Proving Temple's hypothesis for ¹Σg⁺, ³Σu⁺ and ¹Σu⁺ in two electrons on charges 1, 1/2 and 1 (line, R = 1.5 bohr)

Two electrons move in the continuum around fixed point charges: X(1), X(2) and X(3) lie on a line in that order, with spacing R, where R = 1.5. In atomic units Ĥ = h₁ + h₂ + 1/r₁₂, with h = −∇²/2 − 1/r_X(1) − (1/2)/r_X(2) − 1/r_X(3). Energies omit the Coulomb energy among the centres, 2·(1/2)/1.5 + 1/3 = 1. The point group is D∞h, of whose rotations about the z axis only multiples of 45° are used to sort the states. In each of the sectors ¹Σg⁺ (totally symmetric), ³Σu⁺ (transforming like z) and ¹Σu⁺, the levels are E₀ ≤ E₁ ≤ …, with each multiplet counted once. How much repulsion must a bound on E₁ keep for Temple's inequality to bound E₀?

Bounds are rounded outwards (lower ones and ρ down, upper ones up). Gaps and widths come from the printed numbers, and the gaps are rounded up.

For a normalized ψ of K symmetrized correlated Gaussians, λ = ⟨Ĥ⟩ is an upper bound and r = (Ĥ − λ)ψ is the residual. If λ < ρ ≤ E₁, then (Ĥ − E₀)(Ĥ − ρ) ≥ 0, which gives Temple's E₀ ≥ λ − ‖r‖²/(ρ − λ). Even with half its kinetic energy, h is certified to stay above −1.81. So with T the electrons' kinetic energy and any s > 0, Ĥ + c ≥ (T + s)/2 for c = 3.62 + s/2. Dividing the product by Ĥ + c discounts the residual's short wavelengths, and gives the weighted bound E₀ ≥ λ − μ(ρ + c)/(ρ − λ) for a certified μ ≥ 2⟨r|(T + s)⁻¹|r⟩. Both norms are rounded up far enough to cover the rounding of λ.

The states of h below −0.148 are counted by the eigenvalues above 1 of its Birman–Schwinger kernel. Expanding that in 1518 Sturmians, with a bound on the rest, shows that eigenvalue number 31 is at most 0.978, so there are only 30: 6×σg + 4×σu + 4×πu + 2×πg + 2×δg + δu + φu. Gaussian orbitals |i⟩ approximate those, and 2×σg + πg + σu + πu more, marked °, allow for correlation. Bounds on their residuals prove h ≥ Σ eᵢ|i⟩⟨i| − 0.148(1 − P), where P projects on all 37. These are the main ones used below, with their radius about the centre of charge, their mean inverse distance from each kind of centre (which shows where they sit) and their e:

orbital | √⟨r²⟩ | ⟨1/r_X(1)⟩ | ⟨1/r_X(2)⟩ | e
1σg | 1.65 | 0.72 | 0.87 | −1.3025
1σu | 2.13 | 0.77 | 0.57 | −0.9769
2σg | 3.91 | 0.35 | 0.44 | −0.4949
3σg | 3.7 | 0.39 | 0.35 | −0.4223
2σu | 5.2 | 0.28 | 0.25 | −0.3705
4σg | 7.7 | 0.18 | 0.22 | −0.2534
3σu | 7.2 | 0.17 | 0.17 | −0.2036
4σu | 9.6 | 0.15 | 0.14 | −0.2016
5σu° | 4.8 | 0.61 | 0.50 | −0.0486

Without repulsion a configuration has its bare energy, the sum of its e. A state with an electron outside P is only known to lie above −1.3025 − 0.148 = −1.4505, a ceiling on every bound from these orbitals. Bazley's projection restores part of the repulsion: by Cauchy–Schwarz, 1/r₁₂ is at least the operator that is (Q r₁₂ Q)⁻¹ on a set Q of configurations and 0 elsewhere, so that replacement lowers every level. A bound is set either by an eigenvalue of the matrix inside Q or by something left outside. Q starts from the lowest two configurations. Each later step adds the lowest one outside if that holds the bound down, and otherwise the one that gains most at that step. The first few give a certificate: with their bare energies D on a diagonal and a rounded matrix M ≥ Q r₁₂ Q, completing squares in D + M⁻¹ − x leaves as many negative ones as there are eigenvalues below x. That is done with the exact M⁻¹ and shown rounded, without terms under 0.0005, and rounding M and x can leave it a little below the table's row for the same configurations. The conclusions use each table's last row, and not these short certificates. Each table also shows how far below λ the two bounds on E₀ fall with that ρ, rounded up.

¹Σg⁺ has 8·9/2 (σg⊗σg) + 5·6/2 (σu⊗σu) + 5·6/2 (πu⊗πu) + 3·4/2 (πg⊗πg) + 2·3/2 (δg⊗δg) + 1·2/2 (δu⊗δu) + 1·2/2 (φu⊗φu) = 77 configurations. With K = 256 (30 s), λ = −2.07839841, ‖r‖² = 0.00444, s = 1, c = 4.12 and μ = 2.48×10⁻⁷.

added to Q | its bare energy | ρ set by | ρ | ρ − λ | Temple gap | weighted gap
nothing |  | (1σu)² | −1.954 | 0.12439841 | 0.0357 | 0.00000432
(1σg)² | −1.3025 − 1.3025 = −2.6050 | (1σu)² | −1.954 | 0.12439841 | 0.0357 | 0.00000432
(1σu)² | −0.9769 − 0.9769 = −1.9538 | 1σg 2σg | −1.798 | 0.28039841 | 0.0159 | 0.00000206
1σg 2σg | −1.3025 − 0.4949 = −1.7974 | 1σg 3σg | −1.725 | 0.35339841 | 0.0126 | 0.00000169
1σg 3σg | −1.3025 − 0.4223 = −1.7248 | Q's matrix | −1.560 | 0.51839841 | 0.00857 | 0.00000123
1σu 2σu | −0.9769 − 0.3705 = −1.3474 | 1σg 4σg | −1.556 | 0.52239841 | 0.00850 | 0.00000122
1σg 4σg | −1.3025 − 0.2534 = −1.5559 | Q's matrix | −1.553 | 0.52539841 | 0.00846 | 0.00000122
all 77 |  | Q's matrix | −1.527 | 0.55139841 | 0.00806 | 0.00000117

Dropping the repulsion already gives ρ > λ. For the first three, with x = −1.556:

rows of M | rows of M⁻¹, to four decimals | diagonal of D + M⁻¹ − x
2.13  −0.58  −0.56 | 0.5126  0.0985  0.0622 | −0.5364
−0.58  2.71  0.49 | 0.0985  0.3966  −0.0363 | −0.0012
−0.56  0.49  3.84 | 0.0622  −0.0363  0.2741 | 0.0327

The quadratic form is about −0.536(v₁ − 0.184v₂ − 0.116v₃)² + 0.0399(v₃ − 0.622v₂)² + 0.0015v₂². Outside Q nothing is below 1σg 3σg at −1.7248, so E₁ ≥ −1.7248.

³Σu⁺ has 8·5 (σg⊗σu) + 5·3 (πu⊗πg) + 2·1 (δg⊗δu) = 57 configurations. With K = 256 (29 s), λ = −1.92243202, ‖r‖² = 0.00553, s = 1, c = 4.12 and μ = 2.25×10⁻⁷.

added to Q | its bare energy | ρ set by | ρ | ρ − λ | Temple gap | weighted gap
nothing |  | 1σg 2σu | −1.673 | 0.24943202 | 0.0222 | 0.00000221
1σg 1σu | −1.3025 − 0.9769 = −2.2794 | 1σg 2σu | −1.673 | 0.24943202 | 0.0222 | 0.00000221
1σg 2σu | −1.3025 − 0.3705 = −1.6730 | 1σg 3σu | −1.507 | 0.41543202 | 0.0134 | 0.00000142
1σg 3σu | −1.3025 − 0.2036 = −1.5061 | 1σg 4σu | −1.505 | 0.41743202 | 0.0133 | 0.00000141
1σg 4σu | −1.3025 − 0.2016 = −1.5041 | Q's matrix | −1.478 | 0.44443202 | 0.0125 | 0.00000134
1σg 5σu° | −1.3025 − 0.0486 = −1.3511 | Q's matrix | −1.476 | 0.44643202 | 0.0124 | 0.00000134
1σu 4σg | −0.9769 − 0.2534 = −1.2303 | Q's matrix | −1.475 | 0.44743202 | 0.0124 | 0.00000134
all 57 |  | Q's matrix | −1.473 | 0.44943202 | 0.0124 | 0.00000133

Dropping the repulsion already gives ρ > λ. For the first three, with x = −1.476:

rows of M | rows of M⁻¹, to four decimals | diagonal of D + M⁻¹ − x
3.04  −0.40  −0.04 | 0.3324  0.0258  0.0019 | −0.4710
−0.40  5.15  −0.01 | 0.0258  0.1962  0.0004 | −0.0008
−0.04  −0.01  6.96 | 0.0019  0.0004  0.1437 | 0.1136

The quadratic form is about −0.471(v₁ − 0.055v₂ − 0.004v₃)² + 0.114(v₃ + 0.005v₂)² + 0.0006v₂². Outside Q nothing is below 1σg 4σu at −1.5041, so E₁ ≥ −1.5041.

¹Σu⁺ has 8·5 (σg⊗σu) + 5·3 (πu⊗πg) + 2·1 (δg⊗δu) = 57 configurations. With K = 256 (29 s), λ = −1.68382599, ‖r‖² = 0.00406, s = 1, c = 4.12 and μ = 6.55×10⁻⁷.

added to Q | its bare energy | ρ set by | ρ | ρ − λ | Temple gap | weighted gap
nothing |  | 1σg 2σu | −1.673 | 0.01082599 | 0.376 | 0.00014805
1σg 1σu | −1.3025 − 0.9769 = −2.2794 | 1σg 2σu | −1.673 | 0.01082599 | 0.376 | 0.00014805
1σg 2σu | −1.3025 − 0.3705 = −1.6730 | 1σg 3σu | −1.507 | 0.17682599 | 0.0230 | 0.00000968
1σg 3σu | −1.3025 − 0.2036 = −1.5061 | 1σg 4σu | −1.505 | 0.17882599 | 0.0228 | 0.00000958
1σg 4σu | −1.3025 − 0.2016 = −1.5041 | 1σu 2σg | −1.472 | 0.21182599 | 0.0192 | 0.00000819
1σu 2σg | −0.9769 − 0.4949 = −1.4718 | Q's matrix | −1.467 | 0.21682599 | 0.0188 | 0.00000802
1σg 5σu° | −1.3025 − 0.0486 = −1.3511 | Q's matrix | −1.465 | 0.21882599 | 0.0186 | 0.00000795
all 57 |  | Q's matrix | −1.460 | 0.22382599 | 0.0182 | 0.00000779

Dropping the repulsion already gives ρ > λ. For the first three, with x = −1.463:

rows of M | rows of M⁻¹, to four decimals | diagonal of D + M⁻¹ − x
1.877  −0.499  −0.027 | 0.5470  0.0534  0.0022 | −0.2694
−0.499  5.111  −0.013 | 0.0534  0.2009  0.0006 | −0.0091
−0.027  −0.013  6.946 | 0.0022  0.0006  0.1440 | 0.1009

The quadratic form is about −0.269(v₁ − 0.198v₂ − 0.008v₃)² + 0.101(v₃ + 0.010v₂)² + 0.0015v₂². Outside Q nothing is below 1σg 4σu at −1.5041, so E₁ ≥ −1.5041.

Below, E₀ is enclosed by λ and the smallest gap. Separate Ritz calculations bound E₁ from above. The width of E₀'s enclosure is given relative to the ionization energy (the ion's ground energy, from a separate trial function, less this level's upper bound: −1.302 + 2.078 = 0.776 for ¹Σg⁺, −1.302 + 1.922 = 0.620 for ³Σu⁺, −1.302 + 1.683 = 0.381 for ¹Σu⁺).

sector | leading configurations of E₀ → E₁ (uncertified) | E₀ | width | E₁ | E₁ − E₀
¹Σg⁺ | (1σg)² (90%) → 1σg 3σg (36%) | [−2.07839958, −2.07839841] | 0.00015% | [−1.527, −1.520] | [0.551, 0.559]
³Σu⁺ | 1σg 1σu (97%) → 1σg 2σu (81%) | [−1.92243335, −1.92243202] | 0.00021% | [−1.473, −1.469] | [0.449, 0.454]
¹Σu⁺ | 1σg 1σu (83%) → 1σg 2σu (59%) | [−1.68383378, −1.68382599] | 0.0020% | [−1.46, −1.452] | [0.223, 0.232]

The second Ritz value of ψ's Gaussians, −1.515 in ¹Σg⁺ and −1.462 in ³Σu⁺, is above E₁ and would be a false ρ. The lowest triplet is ³Σu⁺, as the same methods give ³Πu ≥ −1.5737, ³Σg⁺ ≥ −1.5420 and at least −1.4505 in every other sector.